Effective mass along ∇x from the ground state's density, in a rhombohedral lattice with space group R3̄m

In the infinite continuum, H = −∇² + (∇²√ρ)/√ρ has ground state √ρ, where

ρ = 1 + 0.2 C₁ − 0.2 C₂
C₁ = cos(x + z) + cos(y − z) + cos(x − y − z)
C₂ = cos(2x − z) + cos(2y + z) + cos(2x − 2y + z)

The coordinates are the phases of the reciprocal basis vectors, in which ∇² = ∂x² + ∂x∂y + ∂y² + 0.75∂z². For small k along ∇x the lowest band is φ|k|². Bound φ = m/m*, which is also a mean-field condensate's superfluid fraction at this density.

Bounds are rounded outwards (lower ones down, upper ones up). Percentages come from the printed numbers.

For periodic u, the state √ρ exp(iκ(x + u)) has energy κ²J, where J = ⟨ρ|∇(x + u)|²⟩ is a mean over the cell. The best u is exact to order κ², so φ = min J. Subdividing the cell proves 0.19 ≤ ρ ≤ 1.81, so φ ≥ 0.19. By Cauchy–Schwarz, any conserved current also gives a lower bound. A uniform one gives φ ≥ 1/⟨1/ρ⟩ ≥ 0.85. At fixed x, ρ averages to 1, so no u(x) improves on φ ≤ 1.

Any u has a residual r = ∇·ρ∇(x + u), and correcting it would lower J by exactly ⟨r (−∇·ρ∇)⁻¹ r⟩. Replacing ρ there by its extremes puts the minimum between J − R/0.19 and J − R/1.81, where R = ⟨r (−∇²)⁻¹ r⟩. These 17 waves are needed, with −∇²f = tf:

wave | t | mean square
f₁ = sin(x + z) | 1.75 | 1/2
f₂ = sin(y − z) + sin(x − y − z) | 1.75 | 1
f₃ = sin(2x − z) | 4.75 | 1/2
f₄ = sin(2y + z) + sin(2x − 2y + z) | 4.75 | 1
f₅ = sin(2x − y) + sin(x + y) | 3 | 1
f₆ = sin(x − 2z) | 4 | 1/2
f₇ = sin(y + 2z) + sin(x − y + 2z) | 4 | 1
f₈ = sin(2x + 2z) | 7 | 1/2
f₉ = sin(2y − 2z) + sin(2x − 2y − 2z) | 7 | 1
f₁₀ = sin 3x | 9 | 1/2
f₁₁ = sin 3y + sin(3x − 3y) | 9 | 1
f₁₂ = sin(3x − y − 2z) + sin(2x + y − 2z) | 10 | 1
f₁₃ = sin(3x − 2y + 2z) + sin(x + 2y + 2z) | 10 | 1
f₁₄ = sin(2x − 3y + 2z) − sin(x − 3y − 2z) | 10 | 1
f₁₅ = sin(4x − 2y) + sin(2x + 2y) | 12 | 1
f₁₆ = sin(4x − 2z) | 19 | 1/2
f₁₇ = sin(4y + 2z) + sin(4x − 4y + 2z) | 19 | 1

∇x·∇C₁ = −f₁ − 0.5 f₂ and ∇x·∇C₂ = −2 f₃ − f₄. So u = 0 has r = −0.2 f₁ − 0.1 f₂ + 0.4 f₃ + 0.2 f₄ and R = 0.2²×(1/2)/1.75 + 0.1²×1/1.75 + 0.4²×(1/2)/4.75 + 0.2²×1/4.75 ≈ 0.04241, giving 0.776 ≤ φ ≤ 0.977, which gains nothing from below. Next vary u in f₁, f₂, f₃ and f₄.

−∇·(C₁∇f₁) = (3/4) f₅ + f₇ + (7/4) f₈
−∇·(C₂∇f₁) = −(1/4) f₆ + (3/2) f₁₀ + (7/4) f₁₃
−∇·(C₁∇f₂) = (3/4) f₅ + 2 f₆ − f₇ + (7/4) f₉
−∇·(C₂∇f₂) = −(1/4) f₇ + (3/2) f₁₁ + (7/4) f₁₂ − (7/4) f₁₄
−∇·(C₁∇f₃) = (3/2) f₅ + (7/4) f₆ + 3 f₁₀ + (13/4) f₁₂
−∇·(C₂∇f₃) = (7/4) f₉ + 3 f₁₅ + (19/4) f₁₆
−∇·(C₁∇f₄) = (3/2) f₅ + (7/4) f₇ + 3 f₁₁ + (13/4) f₁₃ + (13/4) f₁₄
−∇·(C₂∇f₄) = (7/2) f₈ − (7/4) f₉ + 3 f₁₅ + (19/4) f₁₇

With coefficients c₁, c₂, c₃ and c₄, J = 1 + 0.2 c₁ + 0.2 c₂ − 0.4 c₃ − 0.4 c₄ + 0.875 c₁² + 1.75 c₂² + 2.375 c₃² + 4.75 c₄². Near its minimum, u = −0.11 f₁ − 0.06 f₂ + 0.08 f₃ + 0.04 f₄ has J ≈ 0.9577 and
r = −0.0075 f₁ + 0.005 f₂ + 0.02 f₃ + 0.01 f₄ − 0.0105 f₅ + 0.0015 f₆ − 0.001 f₇ + 0.0665 f₈ + 0.035 f₉ − 0.081 f₁₀ − 0.042 f₁₁ − 0.073 f₁₂ − 0.0645 f₁₃ − 0.005 f₁₄ + 0.072 f₁₅ + 0.076 f₁₆ + 0.038 f₁₇.
Then R ≈ 0.002794 (its largest parts being 19% from f₁₂, 15% from f₁₅ and 15% from f₁₃), so 0.942 ≤ φ ≤ 0.957. The best u has the symmetry of ∇x·∇ρ, and all such waves up to a cutoff give:

symmetrized waves in u | J ≤ | φ ≥ | φ ≤ | width/(1 − φ) | time
7 with t ≤ 4.75 | 0.958 | 0.942 | 0.956 | 30% | 1 ms
18 with t ≤ 9.75 | 0.9564 | 0.9463 | 0.9554 | 20% | 1 ms
41 with t ≤ 18.75 | 0.9546 | 0.9522 | 0.9544 | 4.8% | 2 ms
91 with t ≤ 31 | 0.95403 | 0.95385 | 0.95401 | 0.35% | 4 ms
203 with t ≤ 54.75 | 0.953983 | 0.953955 | 0.953981 | 0.056% | 5 ms
448 with t ≤ 93 | 0.9539751 | 0.9539734 | 0.9539749 | 0.0033% | 15 ms

So 1.0482456 ≤ m*/m ≤ 1.0482473. Second order in ρ − 1 gives 1 − 0.04241, which is provably too high, by about 7.9% of 1 − φ. Along ∇z, φ lies in [0.9623, 0.9624], so that direction is lighter.

Changing the modulation gives:

ρ | second order | certified φ
1 + 0.1 C₁ − 0.1 C₂ | 0.9894 | [0.9892, 0.9893]
1 − 0.2 C₂ | 0.9747 | [0.9738, 0.9739]
1 + 0.2 C₁ | 0.9829 | [0.9823, 0.9824]